Two-electron density-matrix bounds for phosphinoborane (H₂BPH₂), (8e, 8o)

The model geometry is Cs, with these bond lengths in Å: B–P 1.86; B–H1, B–H2 1.20; P–H3, P–H4 1.41. Angles: H1–B–P 119°, H3–P–B 105°. Dihedrals: H1–B–P–H3 42°, H2–B–P–H3 −148°. H is the Coulomb Hamiltonian of 8 electrons in the 8 natural orbitals of a ¹A′ CASSCF/cc-pVDZ solution, with 8 inner orbitals (6 a′, 2 a″) kept full. This finite model is defined by its integrals in double precision, and its lower bounds say nothing about the continuum.

Orbitals (Cs labels; main atomic weights):
1 (a′): σ(B–P, B–H); B 2s 36%, H1/H2 1s 26%, P 3p 25%
2 (a′): σ(B–P, B–H); B 2p 33%, H1/H2 1s 26%, P 3p 23%
3 (a″): σ(B–H); B 2p 51%, H1/H2 1s 48%
4 (a′): mixed; P 3p 71%, B 2p 16%
5 (a′): mixed; B 2p 46%, P 3p 18%, non-valence 23%
6 (a′): σ*(B–P, B–H); B 2s 33%, H1/H2 1s 15%, P 3p 14%, non-valence 20%
7 (a′): σ*(B–P, B–H); H1/H2 1s 33%, B 2p 32%, non-valence 17%
8 (a″): σ*(B–H); H1/H2 1s 50%, B 2p 43%

The determinant Φ with occupations |22220000⟩ lies at −367.7234 hartree. E is H's lowest singlet eigenvalue, in millihartree (mEh) from there, and −E will be called the correlation energy. How closely does each positivity condition bound E, and what does it forbid?

Energy bounds are rounded outwards (lower ones down, upper ones up). The gaps and percentages that follow come from the printed numbers, and are rounded down where marked ≥.

⟨H⟩ is linear in the one- and two-electron density matrices (the moments), so its minimum under conditions that every state obeys is a lower bound, here certified in interval arithmetic. The minimizing moments are called the optimum. With annihilators a, occupations n = a†a and their total N, ⟨B†B⟩ ≥ 0 for any linear combination B of monomials aa (D), a†a† (Q) or a†a (G). For aaa (T1) or a†aa (T2), the three-electron terms cancel in ⟨B†B + BB†⟩ ≥ 0. The moments are spin-invariant, and obey the sum rules ⟨X(N − 8)⟩ = ⟨XS_z⟩ = 0 for X = 1 or a†a. So the 8 electrons form 10 singlet and 18 triplet pairs, as do the 8 holes. The 616 distinct moments fill blocks of these sizes.
operators | A′ | A″
D, Q, spin 0 | 24 | 12
D, Q, spin 1 | 16 | 12
G, spin 0 | 40 | 24
G, spin 1 | 40 | 24
T1, spin 1/2 | 94 | 74
T1, spin 3/2 | 26 | 30
T2, spin 1/2 | 288 | 224
T2, spin 3/2 | 120 | 104

H couples Φ by V = 99 mEh to a function with occupations |22202000⟩ that lies Δ = 739 above it, so those two alone reach about Δ/2 − √(V² + Δ²/4) = −13. Full CI (924 ¹A′ functions) gives a state Ψ with the leading weights |22220000⟩ 0.954, |22202000⟩ 0.013, |21120011⟩ 0.0034, |22020002⟩ 0.0033, |21211100⟩ 0.0026, |12120101⟩ 0.0024 and occupations 1.985, 1.982, 1.980, 1.960, 0.038, 0.020, 0.018, 0.018. Ψ proves E ≤ −62.0434 and is numerically exact, so a lower bound's gap to that is its own slack. Among cheaper upper bounds, CISD (87 functions) gives −59.6, CISDT (299 functions) gives −59.9 and CISDTQ (625 functions) gives −61.998.

In the ladder, Pauli caps each spin orbital at one electron. An eigenvalue is the least value of a condition's mean square over B with coefficients of norm 1, and the last column has those below −10⁻⁵ of the next two conditions, at each optimum.
conditions | E ≥ | gap | gap over −E | seconds | eigenvalues
D | −2730 | 2667.9566 | 4300% | 0.2 | Q −3.0, G −12
D+Pauli | −2183 | 2120.9566 | 3419% | 0.3 | Q −1.0, G −5.7
DQ | −276 | 213.9566 | 345% | 0.2 | G −1.2, T1 −0.17
DG | −73.78 | 11.7366 | 19% | 0.4 | Q −0.023, T1 −0.022
DQG | −70.31 | 8.2666 | 13% | 0.4 | T1 −0.0070, T2 −0.011
DQG+T1 | −63.880 | 1.8366 | 3.0% | 0.9 | T2 −0.0016
DQG+T2 | −62.1569 | 0.1135 | 0.18% | 6.0 | –
DQG+T1+T2 | −62.1569 | 0.1135 | 0.18% | 5.1 | –

D alone lets orbital 1 [σ(B–P, B–H)] hold 3.62 electrons, and Pauli closes 21% of the D gap.

The D+Pauli optimum violates Q, for example on orbitals 2 [σ(B–P, B–H)] and 3 [σ(B–H)]. For B = a†₂↑a†₃↑, B†B = (1−n₂↑)(1−n₃↑) = 1 − n₂↑ − n₃↑ + n₂↑n₃↑ has the rounded mean 0.000 in Ψ, but −0.890 in that optimum. In all, Q closes 90% of the D+Pauli gap. Imposing this inequality alone gives E ≥ −2177, or 0.3% of the gain from Q. All of Q on these 2 orbitals gives E ≥ −2042, or 7.4% of that gain.

The DQ optimum violates G, for example on orbitals 1, 2 [σ(B–P, B–H)]. Take B₁ = a†₂↓a₁↓ and B₂ = a†₁↑a₂↑.
rounded mean of | Ψ | DQ
B₁†B₁ = n₁↓(1−n₂↓) = n₁↓ − n₁↓n₂↓ | 0.009 | −0.005
B₂†B₂ = (1−n₁↑)n₂↑ = n₂↑ − n₁↑n₂↑ | 0.007 | −0.006
B₁†B₂ = a†₁↓a₂↓a†₁↑a₂↑ = a†₁↑a†₁↓a₂↓a₂↑ | 0.002 | −0.035
The last column's −0.006 for B₂ is already impossible, and the cross term makes it worse. For B = B₁ + B₂, ⟨B†B⟩ = −0.005 − 0.006 − 2×0.035 = −0.081, against 0.020 in Ψ. In all, G closes 96% of the DQ gap. Imposing this 2×2 block alone gains next to nothing. All of G on these 2 orbitals gains next to nothing.

The DG optimum violates Q, for example on orbitals 3 [σ(B–H)] and 4, 5 [mixed]. Take B₁ = a†₅↑a†₅↓, B₂ = a†₄↑a†₄↓ and B₃ = a†₃↑a†₃↓.
rounded mean of | Ψ | DG
B₁†B₁ = (1−n₅↑)(1−n₅↓) = 1 − n₅↑ − n₅↓ + n₅↑n₅↓ | 0.9771 | 0.9753
B₂†B₂ = (1−n₄↑)(1−n₄↓) = 1 − n₄↑ − n₄↓ + n₄↑n₄↓ | 0.0157 | 0.0148
B₃†B₃ = (1−n₃↑)(1−n₃↓) = 1 − n₃↑ − n₃↓ + n₃↑n₃↓ | 0.0056 | 0.0043
B₁†B₂ = a₅↓a₅↑a†₄↑a†₄↓ = a†₄↑a†₄↓a₅↓a₅↑ | −0.1140 | −0.1244
B₁†B₃ = a₅↓a₅↑a†₃↑a†₃↓ = a†₃↑a†₃↓a₅↓a₅↑ | −0.0042 | −0.0179
B₂†B₃ = a₄↓a₄↑a†₃↑a†₃↓ = a†₃↑a†₃↓a₄↓a₄↑ | 0.0009 | −0.0048
For B = B₁ + 5B₂ + 4B₃, the last column gives ⟨B†B⟩ = 0.9753 + 25×0.0148 + 16×0.0043 − 10×0.1244 − 8×0.0179 − 40×0.0048 = −0.1651, against 0.3216 in Ψ. In all, Q closes 30% of the DG gap. Imposing this 3×3 block alone gives E ≥ −73.74, or 1.2% of the gain from Q. All of Q on these 3 orbitals gives E ≥ −73.74, or 1.2% of that gain.

The DQG optimum violates T1, for example on orbitals 1 [σ(B–P, B–H)], 4, 5 [mixed] and 8 [σ*(B–H)]. Take B₁ = a₈↓a₅↑a₁↑ and B₂ = a₈↓a₅↑a₄↑ (braces are anticommutators).
rounded mean of | Ψ | DQG
{B₁†, B₁} = n₁↑n₅↑n₈↓ + (1−n₁↑)(1−n₅↑)(1−n₈↓) = 1 − n₁↑ − n₅↑ − n₈↓ + n₁↑n₅↑ + n₁↑n₈↓ + n₅↑n₈↓ | 0.0045 | 0.0025
{B₂†, B₂} = n₄↑n₅↑n₈↓ + (1−n₄↑)(1−n₅↑)(1−n₈↓) | 0.0027 | 0.0009
{B₁†, B₂} = [n₅↑n₈↓ − (1−n₅↑)(1−n₈↓)]a†₁↑a₄↑ = −(1 − n₅↑ − n₈↓)a†₁↑a₄↑ | 0.0004 | −0.0029
In the last column the cross term's size exceeds the Cauchy–Schwarz limit √(0.0025×0.0009) = 0.0015. For B = B₁ + B₂, ⟨B†B + BB†⟩ = 0.0025 + 0.0009 − 2×0.0029 = −0.0024, against 0.0080 in Ψ. In all, T1 closes 78% of the DQG gap. Imposing this 2×2 block alone gives E ≥ −70.28, or 0.5% of the gain from T1. All of T1 on these 4 orbitals gives E ≥ −70.14, or 2.6% of that gain.

The DQG optimum violates T2, for example on orbitals 1 [σ(B–P, B–H)], 3 [σ(B–H)], 6 [σ*(B–P, B–H)] and 8 [σ*(B–H)]. Take B₁ = a†₈↓a₃↑a₁↑ and B₂ = a†₁↓a₆↑a₁↑.
rounded mean of | Ψ | DQG
{B₁†, B₁} = n₁↑n₃↑(1−n₈↓) + (1−n₁↑)(1−n₃↑)n₈↓ = n₈↓ + n₁↑n₃↑ − n₁↑n₈↓ − n₃↑n₈↓ | 0.9805 | 0.9845
{B₂†, B₂} = n₁↑(1−n₁↓)n₆↑ + (1−n₁↑)n₁↓(1−n₆↑) | 0.0029 | −0.0001
{B₁†, B₂} = [n₁↑ + (1−n₁↑)]a†₁↓a†₃↑a₈↓a₆↑ = a†₁↓a†₃↑a₈↓a₆↑ | 0.0190 | 0.0302
The last column's −0.0001 for B₂ is already impossible, and the cross term makes it worse. For B = B₁ − 20B₂, ⟨B†B + BB†⟩ = 0.9845 − 400×0.0001 − 40×0.0302 = −0.2635, against 1.3805 in Ψ. In all, T2 closes 99% of the DQG gap. Imposing this 2×2 block alone gives E ≥ −70.28, or 0.4% of the gain from T2. All of T2 on these 4 orbitals gives E ≥ −70.20, or 1.3% of that gain.

T2 closes 94% of the DQG+T1 gap. Its eigenvalue −0.0016 at that optimum belongs to B = 0.36 n₅↑a₄↑ − 0.32 n₄↓a₄↑ + 0.23 n₅↓a₄↑ + 0.15 n₃↓a₄↑ + 0.15 n₈↓a₄↑ + …

The optima's moments, here and above, are uncertified. In this selection, n with no arrow counts both spins, and S is an orbital's spin.
rounded mean of | Ψ | DQG+T1+T2 | DQG+T1 | DQG | DQ
n₁ | 1.985 | 1.985 | 1.985 | 1.980 | 1.869
n₂ | 1.982 | 1.982 | 1.981 | 1.979 | 1.867
n₃ | 1.980 | 1.980 | 1.977 | 1.978 | 1.882
n₄ | 1.960 | 1.960 | 1.958 | 1.957 | 1.851
n₅ | 0.038 | 0.038 | 0.040 | 0.042 | 0.150
n₆ | 0.020 | 0.020 | 0.022 | 0.023 | 0.139
n₇ | 0.018 | 0.018 | 0.019 | 0.021 | 0.124
n₈ | 0.018 | 0.018 | 0.018 | 0.021 | 0.118
a†₅↑a†₅↓a₄↓a₄↑ | −0.114 | −0.114 | −0.116 | −0.117 | −0.243
a†₈↑a†₈↓a₃↓a₃↑ | −0.058 | −0.058 | −0.061 | −0.062 | −0.198
a†₇↑a†₇↓a₂↓a₂↑ | −0.038 | −0.038 | −0.043 | −0.048 | −0.207
S₄·S₅ | −0.005 | −0.005 | −0.006 | −0.005 | −0.006

So −62.1569 ≤ E ≤ −62.0434. CISD provably holds at least 59.6/70.31 ≥ 84.7% of the correlation energy by DQG, and 59.6/62.1569 ≥ 95.8% by DQG+T1+T2.